Handy–Bessis bounds for a symmetric top in the potential 20 cos θ + 6 cos²θ + 20 cos³θ, with M = 1 and K = −1

A symmetric top, whose axis is at an angle θ to a field, has H = J² + V with V = 20 cos θ + 6 cos²θ + 20 cos³θ. Energies are in units of the rotational constant B, and leave out the constant (A − B)K². The angular momentum is M = 1 about the field and K = −1 about the axis, and J is not truncated. Bound the lowest level of this sector, E₀.

Bounds, including derived ones, are rounded outwards (lower ones down, upper ones up). Widths and widening factors come from the printed numbers.

Let z = cos θ, with a prime for d/dz. The lowest state has no node, so μₜ = ∫zᵗ Gψ dz, with G = (1 − z), are the moments of a positive measure. For a test function Gh, (H − E)Gh = GR with
  R = (z² − 1)h″ + (4z + 2)h′ + (20z³ + 6z² + 20z + 2 − E)h.
At E = E₀, ∫GRψ dz = 0. Taking h = zᵗ gives
  20μₜ₊₃ + 6μₜ₊₂ + 20μₜ₊₁ + [(t + 1)(t + 2) − E]μₜ + 2tμₜ₋₁ − t(t − 1)μₜ₋₂ = 0
With μ₀ = 1, in terms of E, μ₁ and μ₂,
  μ₃ = −0.1 + 0.05E − μ₁ − 0.3μ₂
  μ₄ = −0.07 − 0.015E + 0.05Eμ₁ − 0.91μ₂
  μ₅ = (442 − 91E + 1600μ₁ − 30Eμ₁ − 54μ₂ + 100Eμ₂)/2000
  μ₆ = (2074 − 527E + 50E² + 21200μ₁ − 1910Eμ₁ + 18362μ₂ − 600Eμ₂)/20000

Their Hankel matrix must be positive, also when weighted by 1 − z². For instance,
  μ₂μ₄ − μ₃² = (−4 + 4E − E² − 80μ₁ + 40Eμ₁ − 52μ₂ + 6Eμ₂ − 400μ₁² − 240μ₁μ₂ + 20Eμ₁μ₂ − 400μ₂²)/400 ≥ 0
Where that fails, some h has R > 0, which the integral above forbids at E₀. At E = −26,
  h = −z³ + 5z² + 7z + 2.9
  h′ = −3z² + 10z + 7
  h″ = −6z + 10
  R = −20z⁶ + 94z⁵ + 150z⁴ + 154z³ + 341.4z² + 308z + 85.2
R is positive for −1 < z < 1. As h > 0 too, the local energy E + R/h exceeds E, and E₀ > −26 (Barta).
At E = −22.65,
  h = −z⁷ − z⁶ + 0.3z⁵ + 1.7z⁴ + 0.9z³ + 0.46z² + 0.045z + 0.042
  h′ = −7z⁶ − 6z⁵ + 1.5z⁴ + 6.8z³ + 2.7z² + 0.92z + 0.045
  h″ = −42z⁵ − 30z⁴ + 6z³ + 20.4z² + 5.4z + 0.92
  R = −20z¹⁰ − 26z⁹ − 20z⁸ − 78.85z⁷ − 58.45z⁶ + 97.995z⁵ + 144.165z⁴ + 56.295z³ + 2.091z² − 1.43075z + 0.2053
R is positive for −1 < z < 1, with minimum 0.0018 at z ≈ −0.840. Also h > 0, so E₀ > −22.65.
At E = −20,
  h = z³ + z² + 0.5z + 0.12
  h′ = 3z² + 2z + 0.5
  h″ = 6z + 2
  R = 20z⁶ + 26z⁵ + 36z⁴ + 65.4z³ + 48.72z² + 13.4z + 1.64
R is positive for −1 < z < 1, with minimum 0.068 at z ≈ −0.826. Here h changes sign at z ≈ −0.479. Kept only where h < 0, so that hR < 0, the test function is a trial state of energy below E, so E₀ < −20.
At E = −22.3,
  h = z⁵ + 2z⁴ + 2z³ + 1.04z² + 0.4z + 0.076
  h′ = 5z⁴ + 8z³ + 6z² + 2.08z + 0.4
  h″ = 20z³ + 24z² + 12z + 2.08
  R = 20z⁸ + 46z⁷ + 72z⁶ + 137.1z⁵ + 168.84z⁴ + 105.32z³ + 32.128z² + 5z + 0.5668
R is positive for −1 < z < 1, with minimum 0.0034 at z ≈ −0.902. Here h changes sign at z ≈ −0.367, so E₀ < −22.3.
The table has the best bounds found as more moments are used, each with an exactly checked h. Diagonalization guides the search for E. The interval's width is relative to the first excitation energy in this sector, E₁ − E₀ ≈ 17.3.

moments up to | matrix size | E₀ | width | seconds
z⁴ | 3 | [−31.1, −8.9] | 1.3 | 0.04
z⁶ | 4 | [−24.9, −20.9] | 0.23 | 0.04
z⁸ | 5 | [−22.96, −22.40] | 0.032 | 0.05
z¹⁰ | 6 | [−22.640, −22.585] | 0.0032 | 0.06
z¹² | 7 | [−22.6083, −22.6042] | 2.4×10⁻⁴ | 0.07
z¹⁴ | 8 | [−22.60592, −22.60566] | 1.5×10⁻⁵ | 0.08
z¹⁶ | 9 | [−22.605778, −22.605764] | 8.1×10⁻⁷ | 0.1
z²⁰ | 11 | [−22.6057696, −22.6057695] | 5.8×10⁻⁹ | 0.2

With moments up to z⁸: leaving out the matrix weighted by 1 − z² widens the interval to [−47.4, −22.40], by a factor of 45.

E₀ is concave in the coefficient of z² in V, with slope ⟨z²⟩. The same method gives E₀ ≥ −24.253656 at 4 and E₀ ≥ −20.969593 at 8. The chords to E₀ ≤ −22.6057695 at 6 put ⟨z²⟩ in [0.8180, 0.8240], and diagonalization gives 0.8211.

Let E* be the lowest level for M = 2. With test functions (1 − z)^(3/2) (1 + z)^(1/2) h,
  R = (z² − 1)h″ + (6z + 2)h′ + (20z³ + 6z² + 20z + 6 − E)h
  20μₜ₊₃ + 6μₜ₊₂ + 20μₜ₊₁ + [(t + 2)(t + 3) − E]μₜ + 2tμₜ₋₁ − t(t − 1)μₜ₋₂ = 0
  μ₃ = −0.3 + 0.05E − μ₁ − 0.3μ₂
  μ₄ = −0.01 − 0.015E − 0.3μ₁ + 0.05Eμ₁ − 0.91μ₂
  μ₅ = (806 − 91E + 1780μ₁ − 30Eμ₁ − 854μ₂ + 100Eμ₂)/2000
At E = −12.4,
  h = −z⁵ + z³ + 1.3z² + 0.38z + 0.15
  h′ = −5z⁴ + 3z² + 2.6z + 0.38
  h″ = −20z³ + 6z + 2.6
  R = −20z⁸ − 6z⁷ − 36.4z⁵ + 25.4z⁴ + 93.68z³ + 56.62z² + 11.472z + 0.92
R is positive for −1 < z < 1, with minimum 0.056 at z ≈ −0.686. Also h > 0, so E* > −12.4.
At E = −11,
  h = z⁵ + z⁴ + 0.8z³ + 0.1z² + 0.18z + 0.01
  h′ = 5z⁴ + 4z³ + 2.4z² + 0.2z + 0.18
  h″ = 20z³ + 12z² + 4.8z + 0.2
  R = 20z⁸ + 26z⁷ + 42z⁶ + 93.8z⁵ + 83.2z⁴ + 24.08z³ − 0.44z² − 0.06z + 0.33
R is positive for −1 < z < 1, with minimum 0.022 at z ≈ −0.810. Here h changes sign at z ≈ −0.0566, so E* < −11.
Moments up to z²⁰ put E* in [−11.4365791, −11.4365789], and E* − E₀ in [11.1691904, 11.1691907].